Certifying the spin gap of the anion of dodecahexaene in the Pariser–Parr–Pople model

The neutral parent is C₁₂H₁₄, with the SMILES C=CC=CC=CC=CC=CC=C. Its 12 carbons, numbered in that order, have one π orbital each, and the 11 bonds are 1–2–…–12. The Hamiltonian is H = −Σ tᵢⱼhᵢⱼ + U Σ nᵢ↑nᵢ↓ + Σ Vᵢⱼ(nᵢ − 1)(nⱼ − 1), where hᵢⱼ = Σσ (c†ᵢσ cⱼσ + h.c.) hops along a bond. The hopping tᵢⱼ is 2.2 eV on 2–3, 4–5, 6–7, 8–9 and 10–11, and 2.6 eV on the other bonds, with U = 8 eV. The geometry is idealized as flat, with bonds of 1.4 Å and 120° angles; 1–2–3–4, 2–3–4–5, 3–4–5–6, 4–5–6–7, 5–6–7–8, 6–7–8–9, 7–8–9–10, 8–9–10–11 and 9–10–11–12 are trans. The last sum has each pair of atoms once. At r Å apart, Vᵢⱼ is the screened form U/(2√(1 + 0.6117r²)) rounded to 0.01 eV, which at the shortest distances gives 2.70 eV at 1.40 Å, 1.87 eV at 2.42 Å and 1.31 eV at 3.70 Å.

For 13 π electrons in this finite lattice model, E(S) is the lowest energy with total spin S. Which spin lies lowest, and by how much?

Bounds are rounded outwards (lower ones down, upper ones up). Gaps and percentages come from the rounded numbers.

The Hückel levels are ±4.663, ±4.262, ±3.620, ±2.782, ±1.812 and ±0.852 eV, so 13 free electrons leave an open shell, with one in the orbital at 0.852 eV. Atom by atom, the frontier orbital is (0.34, −0.11, −0.36, 0.21, 0.34, −0.29, −0.29, 0.34, 0.21, −0.36, −0.11, 0.34) at 0.852 eV. The table has the first four of the six possible spins.

S | multiplets | free electrons | E(S) ≤ (Lanczos vector)
1/2 | 339,768 | −35.13 | −16.417
3/2 | 283,140 | −32.47 | −14.427
5/2 | 94,380 | −27.87 | −11.291
7/2 | 13,728 | −21.47 | −7.076

The trial states suggest Δ = E(3/2) − E(1/2) ≈ 1.990 eV, but a positive lower bound on Δ needs a lower bound on E(3/2) above −16.417 eV. We minimize ⟨H⟩ over moments for which ⟨A†B⟩ is a positive semidefinite matrix, and verify the dual solution in interval arithmetic. The sector enters as ⟨A†Z⟩ = 0 for Z = Σnᵢ − 13 and the total Sᶻ − S and S⁺, which annihilate a multiplet's top state. Moments are averaged over the symmetry (1↔12, 2↔11, 3↔10, 4↔9, 5↔8, 6↔7). Rung 0 draws A and B from 1, cᵢσ, nᵢ, nᵢ↑nᵢ↓, cᵢ↑cᵢ↓ and the spins Sᵢ, and each later rung adds a family, all together with adjoints, spin-rotated images and i ↔ j.

rung | added | moments | seconds | E(1/2) ≥ | E(3/2) ≥ | Δ ≥ | Δ ≤
0 | – | 468 and 468 | 0.5 | −27.882 | −25.239 | −8.822 | 13.455
1 | nᵢ↓cᵢ↑ on the 12 atoms | 672 and 672 | 0.8 | −19.218 | −17.507 | −1.090 | 4.791
2 | c†ᵢσ cⱼσ′ and cᵢσ cⱼσ′ on the 11 bonds | 1692 and 1692 | 11 | −17.883 | −15.909 | 0.508 | 3.456
3 | Sᶻᵢcⱼ↑ + S⁻ᵢcⱼ↓ on the 11 bonds | 2322 and 2322 | 18 | −17.422 | −15.632 | 0.785 | 2.995
4 | nᵢcⱼ↑ on the 11 bonds | 3332 and 3332 | 44 | −17.268 | −15.416 | 1.001 | 2.841

Rung 2 is the first to prove Δ > 0, and the last bracket is 92% as wide as the expected gap. For the other spins, rung 1 without the condition on S⁺ gives E(S) ≥ −14.261 eV for all S ≥ 5/2. So the ground state is a doublet, and these bounds put every other spin at least 1.001 eV higher. The differences of each rung's two lower bounds, 1.711, 1.974, 1.790 and 1.852 eV from rung 1 on, are only estimates. At rung 2, a rotation-invariant mixture with only ⟨S²⟩ ≥ 15/4 has 745 moments and gives E(3/2) ≥ −17.618 eV, a loss of 1.709 eV. Keeping Sᶻ = 3/2 but dropping the condition on S⁺ gives −15.912 eV, a loss of 0.003 eV.

Some uncertified moments at rung 4, beside the symmetry-averaged trial states', are:

moment | S = 1/2, optimum | S = 1/2, trial | S = 3/2, optimum | S = 3/2, trial
⟨Sᶻ₁⟩ | 0.082 | 0.078 | 0.224 | 0.225
⟨Sᶻ₂⟩ | −0.008 | −0.023 | 0.031 | −0.008
⟨Sᶻ₃⟩ | 0.068 | 0.091 | 0.142 | 0.181
⟨Sᶻ₄⟩ | 0.020 | −0.006 | 0.123 | 0.116
⟨Sᶻ₅⟩ | 0.050 | 0.075 | 0.106 | 0.103
⟨Sᶻ₆⟩ | 0.039 | 0.035 | 0.125 | 0.132
⟨h₁₂⟩ | 1.506 | 1.599 | 1.246 | 1.330
⟨h₂₃⟩ | 0.929 | 0.816 | 1.079 | 1.058
⟨h₃₄⟩ | 1.326 | 1.405 | 1.097 | 1.027
⟨h₄₅⟩ | 1.013 | 0.974 | 1.039 | 1.116
⟨h₅₆⟩ | 1.294 | 1.324 | 1.176 | 1.161
⟨h₆₇⟩ | 1.023 | 1.030 | 0.970 | 0.999
electrons per orbital at −1.812 | 1.874 | 1.902 | 1.735 | 1.895
electrons per orbital at −0.852 | 1.788 | 1.887 | 1.206 | 1.075
electrons per orbital at 0.852 | 0.979 | 1.025 | 0.989 | 0.993
electrons per orbital at 1.812 | 0.253 | 0.133 | 0.858 | 0.955
electrons per orbital at 2.782 | 0.123 | 0.100 | 0.218 | 0.134